Several small T2′ blocks in place of one large one

Example 1: TiP⁺ at 4.35 Å (singlet), in 6-31G

TiP⁺, with its nuclei 4.35 Å apart along z. We keep 8 electrons in 26 localized RHF/6-31G orbitals, and freeze 28 core electrons. Filled in Hartree–Fock: 1 = dπ(Ti), 2 = σ(Ti–P), 3 = s(P), 4 = p(P). Empty: 5 = d(Ti), 6 = dx²−y²(Ti), 7 = dπ′(Ti), 8 = d′(Ti), 9 = σ*(Ti–P), 10 = p′(P). Outer (empty, and beyond the valence shells): 11–22 = s, px, py, pz, px′, py′, pz′, dxy, dyz, dz², dxz, dx²−y² on Ti; 23–26 = s, px, py, pz on P.

H is the Hamiltonian in these orbitals, defined by its integrals rounded to doubles, and E₀ is its lowest singlet energy, in this finite basis and not the continuum. Energies are in millihartree, measured from the Hartree–Fock energy, rounded to −1188.55961 hartree. Hartree–Fock means the solution that our iterations reach, which need not be the lowest. Bounds are proved, rounding errors included, and other numbers are only computed. The bounds are rounded outwards, and the windows between them come from the printed numbers. A solve can stop short of its optimum, usually by under 0.1 millihartree, so two solves of the same program can differ slightly.

A lower bound L comes from a semidefinite program that writes H − L as a sum of squares, plus terms that vanish at this electron number and spin. The P, Q and G conditions supply the squares O†O in which O is a sum of terms a_p a_q (P), of terms a†_p a†_q (Q), or of terms a†_p a_q and a constant (G). The T2′ condition supplies (C + u)†(C + u) + (C + v)(C + v)†, whose three-body parts cancel. Here C is a sum of cubic terms a†_p a_q a_r, and u and v are sums of single annihilators. We use the doublet part of T2′, in which C has spin ½ and is a sum of terms E_pq a_r, where E_pq = a†_p↑ a_q↑ + a†_p↓ a_q↓. The dual program minimizes the energy over one- and two-electron density matrices that give the vanishing terms a zero mean and no allowed square a negative one. No real state need have these relaxed density matrices. A square's mean is a quadratic form in its coefficients, so each condition says that this form's matrix has no negative eigenvalue. To write it, we normal-order the terms with respect to Hartree–Fock, and count distinct products of spin-orbital operators as orthonormal.

An upper bound comes from a trial state, for which we try two or more choices of orbitals and starting point, suggested by a rough solve with T2′, and keep the most promising. Apart from the bound, we compute the state's second-order perturbation correction, from a random sample of its terms if there are too many to sum.

A selected-CI trial state of about 500,000 determinants in natural orbitals gives E₀ ≤ −276.4, and second-order perturbation theory would lower its energy by less than 0.01. P, Q and G give E₀ ≥ −300.3, so the window between the bounds is 23.9 wide.

The whole T2′ matrix has rows for 26³ = 17576 index triples pqr. It gives E₀ ≥ −283.6, a window of 7.2. Diagonalizing a matrix costs the cube of its size, so it can be cheaper to impose positivity on several smaller blocks of it, which may overlap. Each C then holds the triples of one block, with u and v ranging over all orbitals. We count the cost as the sum of the cubes of the blocks' sizes, relative to 17576³. Some blocks are built from these groups of orbitals. A group's change in occupation is the sum of |occupation − Hartree–Fock occupation| over its orbitals.
group | orbitals | change in occupation in the trial state
dπ(Ti) | 1 | 1.002
σ(Ti–P) | 2, 9 | 1.510
filled(P) | 3, 4 | 1.027
empty(Ti) | 5–8 | 0.998
p′(P) | 10 | 0.997
outer(Ti) | 11–22 | 0.035
outer(P) | 23–26 | 0.028

We first compare some ways to form the blocks. For each block we give its number of triples, and its lowest eigenvalue at the relaxed density matrices of P, Q and G. Eigenvalues are in thousandths. A negative eigenvalue is a violation, and any above −0.05 is shown as 0. In a pattern such as o†oe, the letters say whether p, q and r are occupied (o) or empty (e) in Hartree–Fock, with q and r in either order, and ∗ is any orbital.

(a) One block for each group, holding the triples with q or r in that group.
dπ(Ti): 1326, −22.5; σ(Ti–P): 2600, −133.5; filled(P): 2600, −76.8; empty(Ti): 4992, −44.3; p′(P): 1326, −74.2; outer(Ti): 12480, −0.9; outer(P): 4992, −2.1.
The cost is 0.41, and E₀ ≥ −288.6, a window of 12.2.

(b) One block for each group, holding the triples with at least two indices in that group.
dπ(Ti): 76, 0; σ(Ti–P): 296, −50.3; filled(P): 296, −15.4; empty(Ti): 1120, −12.8; p′(P): 76, −18.1; outer(Ti): 7776, −0.3; outer(P): 1120, −1.3.
The cost is 0.087, and E₀ ≥ −297.2, a window of 20.8.

(c) One block for each group, holding the triples with p and at least one of q and r in that group.
dπ(Ti): 51, 0; σ(Ti–P): 200, −40.6; filled(P): 200, −7.5; empty(Ti): 768, −7.3; p′(P): 51, 0; outer(Ti): 5760, −0.2; outer(P): 768, −0.3.
The cost is 0.035, and E₀ ≥ −298.8, a window of 22.4.

(d) One block for each group, holding the triples with both q and r in that group.
dπ(Ti): 26, 0; σ(Ti–P): 104, −47.2; filled(P): 104, −14.9; empty(Ti): 416, −0.5; p′(P): 26, −17.8; outer(Ti): 3744, −0.2; outer(P): 416, 0.
The cost is 0.0097, and E₀ ≥ −298.9, a window of 22.5.

(e) One block for occupied p and one for empty p.
o†∗∗: 2704, −56.4; e†∗∗: 14872, −103.9.
The cost is 0.61, and E₀ ≥ −290.5, a window of 14.1.

Of those with at least four blocks and a cost under 0.2, (b) is the best, so we start from it and merge blocks. Each round tries several pairs, and keeps the merger that gains most. The tables give the merged block's lowest and fifth-lowest eigenvalues, at the relaxed density matrices before the merger. A round's candidates are the mergers that keep the cost under 0.8. If there are more than ten, we find the five lowest eigenvalues for each, and try the seven with the lowest sum and three others at random. We stop once we have 96% of the whole matrix's gain, or when a round has fewer than two candidates.

Round 1, with the blocks B1 = dπ(Ti), B2 = σ(Ti–P), B3 = filled(P), B4 = empty(Ti), B5 = p′(P), B6 = outer(Ti) and B7 = outer(P). We try 10 of the 21 candidates.
merger | triples | lowest eigenvalue | fifth
B1+B2 | 372 | −1.3 | 0
B1+B4 | 1196 | −5.6 | −0.2
B2+B3 | 592 | −13.0 | −3.0
B2+B4 | 1416 | −57.4 | −23.1
B2+B5 | 372 | −12.3 | −0.6
B3+B4 | 1416 | −37.4 | −3.1
B3+B7 | 1416 | −4.4 | −2.0
B4+B5 | 1196 | −23.9 | −2.6
B5+B7 | 1196 | −1.3 | −0.2
B6+B7 | 8896 | −0.7 | 0
Gains (here and below, from the unrounded bounds), largest first: B3+B7 1.9, B2+B3 0.73, B2+B4 0.43, B1+B4 0.25, B3+B4 0.17, B4+B5 0.09, B6+B7 0.08, B5+B7 0.06, B2+B5 0.02, B1+B2 0.01.
With B3+B7 the cost is 0.087, and E₀ ≥ −295.3, a window of 18.9.

Round 2, with the blocks B1 = dπ(Ti), B2 = σ(Ti–P), B3 = filled(P) + outer(P), B4 = empty(Ti), B5 = p′(P) and B6 = outer(Ti). We try 10 of the 15 candidates.
merger | triples | lowest eigenvalue | fifth
B1+B2 | 372 | −1.5 | 0
B1+B4 | 1196 | −5.6 | −0.2
B2+B3 | 1712 | −15.3 | −3.3
B2+B4 | 1416 | −58.4 | −22.5
B2+B5 | 372 | −15.1 | −0.7
B2+B6 | 8072 | −1.1 | −0.6
B3+B4 | 2536 | −40.7 | −1.6
B3+B5 | 1492 | −2.3 | −0.4
B3+B6 | 9192 | −0.9 | −0.4
B4+B5 | 1196 | −24.7 | −2.9
Gains, largest first: B2+B3 1.4, B2+B4 0.41, B3+B6 0.39, B3+B4 0.25, B1+B4 0.23, B3+B5 0.19, B2+B6 0.13, B4+B5 0.09, B2+B5 0.05, B1+B2 0.01.
With B2+B3 the cost is 0.088, and E₀ ≥ −293.8, a window of 17.4.

Round 3, with the blocks B1 = dπ(Ti), B2 = σ(Ti–P) + filled(P) + outer(P), B3 = empty(Ti), B4 = p′(P) and B5 = outer(Ti).
merger | triples | lowest eigenvalue | fifth
B1+B2 | 1788 | −3.8 | −0.2
B1+B3 | 1196 | −5.8 | −0.2
B1+B4 | 152 | −0.1 | 0
B1+B5 | 7852 | 0 | 0
B2+B3 | 2832 | −63.1 | −22.0
B2+B4 | 1788 | −9.9 | −1.3
B2+B5 | 9488 | −1.0 | −0.6
B3+B4 | 1196 | −22.0 | −2.3
B3+B5 | 8896 | −0.9 | −0.2
B4+B5 | 7852 | −0.3 | 0
Gains, largest first: B2+B5 0.68, B2+B3 0.63, B2+B4 0.56, B3+B5 0.46, B1+B3 0.25, B3+B4 0.09, B1+B2 0.02, B1+B5 0.01, B4+B5 0.01, B1+B4 0.00.
With B2+B5 the cost is 0.16, and E₀ ≥ −293.2, a window of 16.8.

Round 4, with the blocks B1 = dπ(Ti), B2 = σ(Ti–P) + filled(P) + outer(Ti) + outer(P), B3 = empty(Ti) and B4 = p′(P).
merger | triples | lowest eigenvalue | fifth
B1+B2 | 9564 | −2.6 | −0.2
B1+B3 | 1196 | −5.7 | −0.2
B1+B4 | 152 | −0.1 | 0
B2+B3 | 10608 | −62.2 | −24.6
B2+B4 | 9564 | −8.8 | −1.4
B3+B4 | 1196 | −19.9 | −1.4
Gains, largest first: B2+B3 1.1, B2+B4 0.87, B1+B3 0.26, B3+B4 0.08, B1+B2 0.02, B1+B4 0.00.
With B2+B3 the cost is 0.22, and E₀ ≥ −292.0, a window of 15.6.

Round 5, with the blocks B1 = dπ(Ti), B2 = σ(Ti–P) + filled(P) + empty(Ti) + outer(Ti) + outer(P) and B3 = p′(P).
merger | triples | lowest eigenvalue | fifth
B1+B2 | 10684 | −5.0 | −0.8
B1+B3 | 152 | 0 | 0
B2+B3 | 10684 | −9.4 | −1.2
Gains, largest first: B2+B3 1.1, B1+B2 1.1, B1+B3 0.01.
With B2+B3 the cost is 0.22, and E₀ ≥ −291.0, a window of 14.6.

Leaving aside the mergers that we didn't keep, the choices that nothing as cheap beats are, in order of cost, (d), (c), round 1, round 2, round 3, round 5, (a) and the whole matrix, whose cost is 1.

Example 2: phosphine oxide with its O–P bond stretched to 2.50 Å, in 6-31G

The definitions and methods carry over from above, with every symbol now referring to this example.

Phosphine oxide (H₃OP, SMILES O=[PH3]), with its O–P bond stretched from 1.45 to 2.50 Å. Its nuclei are fixed at these points, in Å:
O 0 1.799 0
P 0 −0.701 0
H3 0.627 −1.293 1.086
H4 −1.254 −1.293 0
H5 0.627 −1.293 −1.086
We keep 14 electrons in 22 localized RHF/6-31G orbitals, and freeze 12 core electrons. Filled in Hartree–Fock: 1 = s(O), 2 = px(O), 3 = pz(O), 4 = sp(P), 5 = σ(P–H3), 6 = σ(P–H4), 7 = σ(P–H5). Empty: 8 = σ*(O–P), 9 = σ*(P–H3), 10 = σ*(P–H4), 11 = σ*(P–H5). Outer (empty, and beyond the valence shells): 12–15 = s, px, py, pz on O; 16–19 = s, px, py, pz on P; 20 = s on H3; 21 = s on H4; 22 = s on H5.

Energies are in millihartree, measured from the Hartree–Fock energy, rounded to −417.07632 hartree.

A selected-CI trial state of about 1 million determinants in localized orbitals gives E₀ ≤ −198.5, and second-order perturbation theory would lower its energy by 0.52. P, Q and G give E₀ ≥ −264.9, so the window between the bounds is 66.4 wide.

The whole T2′ matrix has rows for 22³ = 10648 index triples pqr. It gives E₀ ≥ −202.9, a window of 4.4. We count the cost as the sum of the cubes of the blocks' sizes, relative to 10648³. Some blocks are built from these groups of orbitals.
group | orbitals | change in occupation in the trial state
filled(O) | 1–3 | 0.149
sp(P) | 4 | 0.113
P–H bonds | 5–7, 9–11 | 0.206
σ(O–P) | 8 | 0.173
outer(heavy atoms) | 12–19 | 0.078
outer(H) | 20–22 | 0.008

(a) One block for each group, holding the triples with p in that group.
filled(O): 1452, −7.7; sp(P): 484, −3.9; P–H bonds: 2904, −19.8; σ(O–P): 484, −1.8; outer(heavy atoms): 3872, −4.5; outer(H): 1452, −0.2.
The cost is 0.074, and E₀ ≥ −241.5, a window of 43.0.

(b) One block for each group, holding the triples with at least two indices in that group.
filled(O): 540, −2.8; sp(P): 64, 0; P–H bonds: 1944, −21.7; σ(O–P): 64, 0; outer(heavy atoms): 3200, −3.1; outer(H): 540, 0.
The cost is 0.033, and E₀ ≥ −247.3, a window of 48.8.

(c) One block for each group, holding the triples with both q and r in that group.
filled(O): 198, −0.6; sp(P): 22, 0; P–H bonds: 792, −17.4; σ(O–P): 22, 0; outer(heavy atoms): 1408, 0; outer(H): 198, 0.
The cost is 0.0027, and E₀ ≥ −256.6, a window of 58.1.

(d) One block for each group, holding the triples with one of q and r in that group and the other occupied.
filled(O): 726, −3.1; sp(P): 286, −0.7; P–H bonds: 1650, −18.7; σ(O–P): 308, −2.1; outer(heavy atoms): 2464, −3.8; outer(H): 924, 0.
The cost is 0.017, and E₀ ≥ −247.2, a window of 48.7.

(e) One block for each pattern of occupied and empty orbitals.
o†oo: 343, −3.5; o†oe: 1470, −9.8; o†ee: 1575, −21.2; e†oo: 735, −16.1; e†oe: 3150, −8.2; e†ee: 3375, −5.2.
The cost is 0.064, and E₀ ≥ −248.7, a window of 50.2.

(f) One block for occupied p and one for empty p.
o†∗∗: 3388, −39.8; e†∗∗: 7260, −28.6.
The cost is 0.35, and E₀ ≥ −221.5, a window of 23.0.

Of those with at least four blocks and a cost under 0.2, (a) is the best, so we start from it and merge blocks.

Round 1, with the blocks B1 = filled(O), B2 = sp(P), B3 = P–H bonds, B4 = σ(O–P), B5 = outer(heavy atoms) and B6 = outer(H). We try 10 of the 15 candidates.
merger | triples | lowest eigenvalue | fifth
B1+B2 | 1936 | −13.5 | −1.1
B1+B3 | 4356 | −6.8 | −4.2
B1+B4 | 1936 | −8.9 | −2.2
B1+B5 | 5324 | −3.9 | −2.9
B2+B3 | 3388 | −8.9 | −3.2
B2+B5 | 4356 | −3.7 | −1.4
B3+B4 | 3388 | −6.3 | −2.0
B3+B5 | 6776 | −4.5 | −3.6
B4+B5 | 4356 | −3.5 | −1.0
B4+B6 | 1936 | 0 | 0
Gains (here and below, from the unrounded bounds), largest first: B3+B5 10.1, B1+B5 7.0, B2+B3 5.9, B1+B3 4.8, B4+B5 4.7, B2+B5 3.9, B1+B4 3.1, B3+B4 3.1, B1+B2 2.3, B4+B6 0.01.
With B3+B5 the cost is 0.26, and E₀ ≥ −231.4, a window of 32.9.

Round 2, with the blocks B1 = filled(O), B2 = sp(P), B3 = P–H bonds + outer(heavy atoms), B4 = σ(O–P) and B5 = outer(H).
merger | triples | lowest eigenvalue | fifth
B1+B2 | 1936 | −9.1 | −0.2
B1+B3 | 8228 | −6.5 | −3.9
B1+B4 | 1936 | −6.4 | −1.4
B1+B5 | 2904 | −0.6 | −0.1
B2+B3 | 7260 | −9.2 | −2.4
B2+B4 | 968 | −0.8 | 0
B2+B5 | 1936 | 0 | 0
B3+B4 | 7260 | −6.7 | −2.7
B3+B5 | 8228 | −1.0 | −0.9
B4+B5 | 1936 | 0 | 0
Gains, largest first: B1+B3 10.5, B3+B4 9.3, B2+B3 8.5, B3+B5 2.8, B1+B4 2.4, B1+B2 2.2, B1+B5 0.16, B2+B4 0.00, B2+B5 0.00, B4+B5 0.00.
With B1+B3 the cost is 0.46, and E₀ ≥ −220.9, a window of 22.4.

Round 3, with the blocks B1 = filled(O) + P–H bonds + outer(heavy atoms), B2 = sp(P), B3 = σ(O–P) and B4 = outer(H).
merger | triples | lowest eigenvalue | fifth
B1+B2 | 8712 | −10.8 | −2.2
B1+B3 | 8712 | −8.4 | −3.1
B1+B4 | 9680 | −1.1 | −0.8
B2+B3 | 968 | 0 | 0
B2+B4 | 1936 | 0 | 0
B3+B4 | 1936 | 0 | 0
Gains, largest first: B1+B3 12.8, B1+B2 9.0, B1+B4 3.0, B2+B3 0.00, B2+B4 0.00, B3+B4 0.00.
With B1+B3 the cost is 0.55, and E₀ ≥ −208.1, a window of 9.6.

Round 4, with the blocks B1 = filled(O) + P–H bonds + σ(O–P) + outer(heavy atoms), B2 = sp(P) and B3 = outer(H).
merger | triples | lowest eigenvalue | fifth
B1+B2 | 9196 | −2.0 | −0.7
B2+B3 | 1936 | 0 | 0
Gains, largest first: B1+B2 3.8, B2+B3 0.07.
With B1+B2 the cost is 0.65, and E₀ ≥ −204.3, a window of 5.8.

Leaving aside the mergers that we didn't keep, the choices that nothing as cheap beats are, in order of cost, (c), (d), (a), round 1, (f), round 2, round 3, round 4 and the whole matrix, whose cost is 1.

Example 3: P₂ at 2.20 Å (singlet), in 6-31G*

The definitions and methods carry over from above, with every symbol now referring to this example.

P₂, with its nuclei 2.20 Å apart along z. We keep 10 electrons in 26 localized RHF/6-31G* orbitals, and freeze 20 core electrons. Filled in Hartree–Fock: 1 = s(P1), 2 = σ(P1–P2), 3 = πx(P1–P2), 4 = πy(P1–P2), 5 = s(P2). Empty: 6 = σ*(P1–P2), 7 = πx*(P1–P2), 8 = πy*(P1–P2). Outer (empty, and beyond the valence shells): 9–17 = s, px, py, pz, dxy, dyz, dz², dxz, dx²−y² on P1; 18–26 = s, px, py, pz, dxy, dyz, dz², dxz, dx²−y² on P2.

Energies are in millihartree, measured from the Hartree–Fock energy, rounded to −681.35920 hartree.

A selected-CI trial state of about 500,000 determinants in natural orbitals gives E₀ ≤ −281.1, and second-order perturbation theory would lower its energy by 1.6. P, Q and G give E₀ ≥ −357.8, so the window between the bounds is 76.7 wide.

The whole T2′ matrix has rows for 26³ = 17576 index triples pqr. It gives E₀ ≥ −287.7, a window of 6.6. We count the cost as the sum of the cubes of the blocks' sizes, relative to 17576³. Some blocks are built from these groups of orbitals.
group | orbitals | change in occupation in the trial state
s(P1) | 1 | 0.056
σ(P1–P2) | 2, 6 | 0.136
π(P1–P2) | 3, 4, 7, 8 | 0.839
s(P2) | 5 | 0.056
outer(P1) | 9–17 | 0.065
outer(P2) | 18–26 | 0.065

(a) One block for each group, holding the triples with p in that group.
s(P1): 676, −7.5; σ(P1–P2): 1352, −16.6; π(P1–P2): 2704, −29.1; s(P2): 676, −7.5; outer(P1): 6084, −2.6; outer(P2): 6084, −2.6.
The cost is 0.087, and E₀ ≥ −348.4, a window of 67.3.

(b) One block for each group, holding the triples with q or r in that group.
s(P1): 1326, −5.5; σ(P1–P2): 2600, −16.5; π(P1–P2): 4992, −37.0; s(P2): 1326, −5.5; outer(P1): 10062, −12.4; outer(P2): 10062, −12.4.
The cost is 0.40, and E₀ ≥ −326.0, a window of 44.9.

(c) One block for each group, holding the triples with any index in that group.
s(P1): 1951, −21.9; σ(P1–P2): 3752, −25.8; π(P1–P2): 6928, −42.4; s(P2): 1951, −21.9; outer(P1): 12663, −14.6; outer(P2): 12663, −14.6.
The cost is 0.82, and E₀ ≥ −314.9, a window of 33.8.

(d) One block for each group, holding the triples with p and at least one of q and r in that group.
s(P1): 51, 0; σ(P1–P2): 200, 0; π(P1–P2): 768, −13.8; s(P2): 51, 0; outer(P1): 3483, −1.1; outer(P2): 3483, −1.1.
The cost is 0.016, and E₀ ≥ −356.2, a window of 75.1.

(e) One block for each group, holding the triples with one of q and r in that group and the other occupied.
s(P1): 234, −0.9; σ(P1–P2): 494, −9.5; π(P1–P2): 936, −31.7; s(P2): 234, −0.9; outer(P1): 2340, −2.0; outer(P2): 2340, −2.0.
The cost is 0.0049, and E₀ ≥ −350.7, a window of 69.6.

(f) One block for occupied p and one for empty p.
o†∗∗: 3380, −35.2; e†∗∗: 14196, −23.5.
The cost is 0.53, and E₀ ≥ −307.8, a window of 26.7.

Of those with at least four blocks and a cost under 0.2, (a) is the best, so we start from it and merge blocks.

Round 1, with the blocks B1 = s(P1), B2 = σ(P1–P2), B3 = π(P1–P2), B4 = s(P2), B5 = outer(P1) and B6 = outer(P2). We try 10 of the 15 candidates.
merger | triples | lowest eigenvalue | fifth
B1+B2 | 2028 | −8.4 | −3.3
B1+B3 | 3380 | −15.0 | −5.3
B1+B6 | 6760 | −4.1 | −1.4
B2+B3 | 4056 | −13.2 | −10.7
B2+B4 | 2028 | −8.4 | −3.3
B2+B6 | 7436 | −5.1 | −3.1
B3+B4 | 3380 | −15.0 | −5.3
B3+B5 | 8788 | −6.1 | −5.4
B3+B6 | 8788 | −6.1 | −5.3
B4+B6 | 6760 | −6.2 | −2.8
Gains (here and below, from the unrounded bounds), largest first: B3+B5 12.6, B3+B6 12.6, B2+B3 7.6, B4+B6 5.2, B2+B6 4.9, B1+B3 4.5, B3+B4 4.5, B1+B2 1.4, B2+B4 1.4, B1+B6 1.1.
With B3+B5 the cost is 0.17, and E₀ ≥ −335.8, a window of 54.7.

Round 2, with the blocks B1 = s(P1), B2 = σ(P1–P2), B3 = π(P1–P2) + outer(P1), B4 = s(P2) and B5 = outer(P2).
merger | triples | lowest eigenvalue | fifth
B1+B2 | 2028 | −6.6 | 0
B1+B3 | 9464 | −10.0 | −2.8
B1+B4 | 1352 | −3.3 | −0.5
B1+B5 | 6760 | −2.8 | −0.2
B2+B3 | 10140 | −10.9 | −8.0
B2+B4 | 2028 | −7.9 | −2.2
B2+B5 | 7436 | −4.6 | −2.3
B3+B4 | 9464 | −13.5 | −4.7
B3+B5 | 14872 | −5.6 | −3.9
B4+B5 | 6760 | −5.6 | −2.3
Gains, largest first: B3+B5 18.7, B2+B3 15.9, B1+B3 6.4, B3+B4 6.3, B4+B5 4.6, B2+B5 4.0, B2+B4 1.1, B1+B2 0.85, B1+B5 0.70, B1+B4 0.11.
With B3+B5 the cost is 0.61, and E₀ ≥ −317.1, a window of 36.0.

Round 3, with the blocks B1 = s(P1), B2 = σ(P1–P2), B3 = π(P1–P2) + outer(P1) + outer(P2) and B4 = s(P2).
merger | triples | lowest eigenvalue | fifth
B1+B2 | 2028 | −4.5 | 0
B1+B3 | 15548 | −8.2 | −2.5
B1+B4 | 1352 | −0.5 | 0
B2+B3 | 16224 | −11.9 | −6.1
B2+B4 | 2028 | −4.5 | 0
B3+B4 | 15548 | −8.2 | −2.5
Gains, largest first: B2+B3 22.3, B1+B3 6.4, B3+B4 6.4, B1+B2 0.35, B2+B4 0.34, B1+B4 0.00.
With B2+B3 the cost is 0.79, and E₀ ≥ −294.8, a window of 13.7.

Leaving aside the mergers that we didn't keep, the choices that nothing as cheap beats are, in order of cost, (e), (a), round 1, (b), (f), round 3 and the whole matrix, whose cost is 1.

Example 4: molecular silicon dioxide with its Si–O3 bond stretched to 2.30 Å, in 6-31G

The definitions and methods carry over from above, with every symbol now referring to this example.

Molecular silicon dioxide (O₂Si, SMILES O=[Si]=O, with its heavy atoms numbered from the left), with its Si–O3 bond stretched from 1.49 to 2.30 Å. Its nuclei are fixed at these points, in Å:
O1 0 0 1.707
Si 0 0 0.216
O3 0 0 −2.084
We keep 16 electrons in 24 localized RHF/6-31G orbitals, and freeze 14 core electrons. Filled in Hartree–Fock: 1 = sp(O1), 2 = σ(O1–Si), 3 = πx(O1–Si), 4 = πy(O1–Si), 5 = σ(Si–O3), 6 = s(O3), 7 = px(O3), 8 = py(O3). Empty: 9 = σ*(O1–Si), 10 = πx*(O1–Si), 11 = πy*(O1–Si), 12 = σ*(Si–O3). Outer (empty, and beyond the valence shells): 13–16 = s, px, py, pz on O1; 17–20 = s, px, py, pz on Si; 21–24 = s, px, py, pz on O3.

Energies are in millihartree, measured from the Hartree–Fock energy, rounded to −438.37765 hartree.

A selected-CI trial state of about 1 million determinants in localized orbitals gives E₀ ≤ −325.2, and second-order perturbation theory would lower its energy by 3.1. P, Q and G give E₀ ≥ −425.5, so the window between the bounds is 100.3 wide.

The whole T2′ matrix has rows for 24³ = 13824 index triples pqr. It gives E₀ ≥ −338.8, a window of 13.6. We count the cost as the sum of the cubes of the blocks' sizes, relative to 13824³. Some blocks are built from these groups of orbitals.
group | orbitals | change in occupation in the trial state
sp(O1) | 1 | 0.053
σ(O1–Si) | 2, 9 | 0.079
π(O1–Si) | 3, 4, 10, 11 | 0.374
σ(Si–O3) | 5, 12 | 0.373
filled(O3) | 6–8 | 0.213
outer(heavy atoms) | 13–24 | 0.103

(a) One block for each group, holding the triples with q or r in that group.
sp(O1): 1128, −4.8; σ(O1–Si): 2208, −11.5; π(O1–Si): 4224, −53.0; σ(Si–O3): 2208, −55.1; filled(O3): 3240, −24.8; outer(heavy atoms): 10368, −9.3.
The cost is 0.47, and E₀ ≥ −372.9, a window of 47.7.

(b) One block for each group, holding the triples with at least two indices in that group.
sp(O1): 70, 0; σ(O1–Si): 272, 0; π(O1–Si): 1024, −27.3; σ(Si–O3): 272, −3.7; filled(O3): 594, −2.5; outer(heavy atoms): 6912, −2.9.
The cost is 0.13, and E₀ ≥ −418.7, a window of 93.5.

(c) One block for each group, holding the triples with p and at least one of q and r in that group.
sp(O1): 47, 0; σ(O1–Si): 184, 0; π(O1–Si): 704, −21.1; σ(Si–O3): 184, 0; filled(O3): 405, −1.2; outer(heavy atoms): 5184, −2.0.
The cost is 0.053, and E₀ ≥ −422.8, a window of 97.6.

(d) One block for each group, holding the triples with one of q and r in that group and the other occupied.
sp(O1): 360, −1.0; σ(O1–Si): 744, −4.3; π(O1–Si): 1440, −27.1; σ(Si–O3): 744, −22.7; filled(O3): 936, −3.9; outer(heavy atoms): 4608, −4.4.
The cost is 0.039, and E₀ ≥ −410.4, a window of 85.2.

(e) One block for each pattern of occupied and empty orbitals.
o†oo: 512, −8.5; o†oe: 2048, −17.6; o†ee: 2048, −37.2; e†oo: 1024, −12.7; e†oe: 4096, −14.2; e†ee: 4096, −1.6.
The cost is 0.059, and E₀ ≥ −410.2, a window of 85.0.

(f) One block for each number of occupied orbitals among q and r.
∗†oo: 1536, −26.4; ∗†oe: 6144, −26.5; ∗†ee: 6144, −47.8.
The cost is 0.18, and E₀ ≥ −390.5, a window of 65.3.

Of those with at least four blocks and a cost under 0.2, (e) is the best, so we start from it and merge blocks.

Round 1, with the blocks B1 = o†oo, B2 = o†oe, B3 = o†ee, B4 = e†oo, B5 = e†oe and B6 = e†ee. We try 10 of the 15 candidates.
merger | triples | lowest eigenvalue | fifth
B1+B2 | 2560 | −20.4 | −9.3
B1+B3 | 2560 | −27.3 | −6.0
B1+B5 | 4608 | −13.9 | −8.2
B2+B3 | 4096 | −30.4 | −10.4
B2+B4 | 3072 | −16.6 | −10.6
B2+B5 | 6144 | −16.0 | −9.4
B2+B6 | 6144 | −14.4 | −5.3
B3+B4 | 3072 | −7.9 | −0.2
B3+B6 | 6144 | −18.6 | −1.7
B4+B5 | 5120 | −23.6 | −4.9
Gains (here and below, from the unrounded bounds), largest first: B4+B5 17.3, B2+B5 13.1, B2+B3 9.7, B2+B4 7.8, B2+B6 5.8, B1+B5 5.7, B1+B3 5.5, B3+B6 4.8, B1+B2 4.2, B3+B4 1.1.
With B4+B5 the cost is 0.083, and E₀ ≥ −392.9, a window of 67.7.

Round 2, with the blocks B1 = o†oo, B2 = o†oe, B3 = o†ee, B4 = e†oo + e†oe and B5 = e†ee.
merger | triples | lowest eigenvalue | fifth
B1+B2 | 2560 | −18.6 | −7.9
B1+B3 | 2560 | −21.6 | −4.1
B1+B4 | 5632 | −17.4 | −12.6
B1+B5 | 4608 | −5.9 | −0.5
B2+B3 | 4096 | −24.0 | −9.2
B2+B4 | 7168 | −18.1 | −11.4
B2+B5 | 6144 | −12.8 | −4.9
B3+B4 | 7168 | −18.2 | −3.3
B3+B5 | 6144 | −10.3 | −0.1
B4+B5 | 9216 | −10.4 | −3.2
Gains, largest first: B2+B4 19.2, B1+B4 14.5, B4+B5 10.0, B2+B3 8.9, B3+B4 8.9, B2+B5 4.4, B1+B3 4.1, B1+B2 3.8, B3+B5 1.9, B1+B5 0.70.
With B2+B4 the cost is 0.17, and E₀ ≥ −373.6, a window of 48.4.

Round 3, with the blocks B1 = o†oo, B2 = o†oe + e†oo + e†oe, B3 = o†ee and B4 = e†ee.
merger | triples | lowest eigenvalue | fifth
B1+B2 | 7680 | −9.0 | −5.3
B1+B3 | 2560 | −7.0 | 0
B1+B4 | 4608 | −0.8 | 0
B2+B3 | 9216 | −16.3 | −4.1
B2+B4 | 11264 | −10.4 | −4.0
B3+B4 | 6144 | −5.4 | 0
Gains, largest first: B1+B2 14.3, B2+B4 13.8, B2+B3 9.7, B1+B3 1.3, B3+B4 0.91, B1+B4 0.02.
With B1+B2 the cost is 0.20, and E₀ ≥ −359.3, a window of 34.1.

Round 4, with the blocks B1 = o†oo + o†oe + e†oo + e†oe, B2 = o†ee and B3 = e†ee.
merger | triples | lowest eigenvalue | fifth
B1+B2 | 9728 | −12.9 | −3.0
B1+B3 | 11776 | −8.6 | −3.2
B2+B3 | 6144 | −4.6 | 0
Gains, largest first: B1+B3 10.9, B1+B2 8.8, B2+B3 0.87.
With B1+B3 the cost is 0.62, and E₀ ≥ −348.5, a window of 23.3.

Leaving aside the mergers that we didn't keep, the choices that nothing as cheap beats are, in order of cost, (d), (e), round 1, round 2, round 3, round 4 and the whole matrix, whose cost is 1.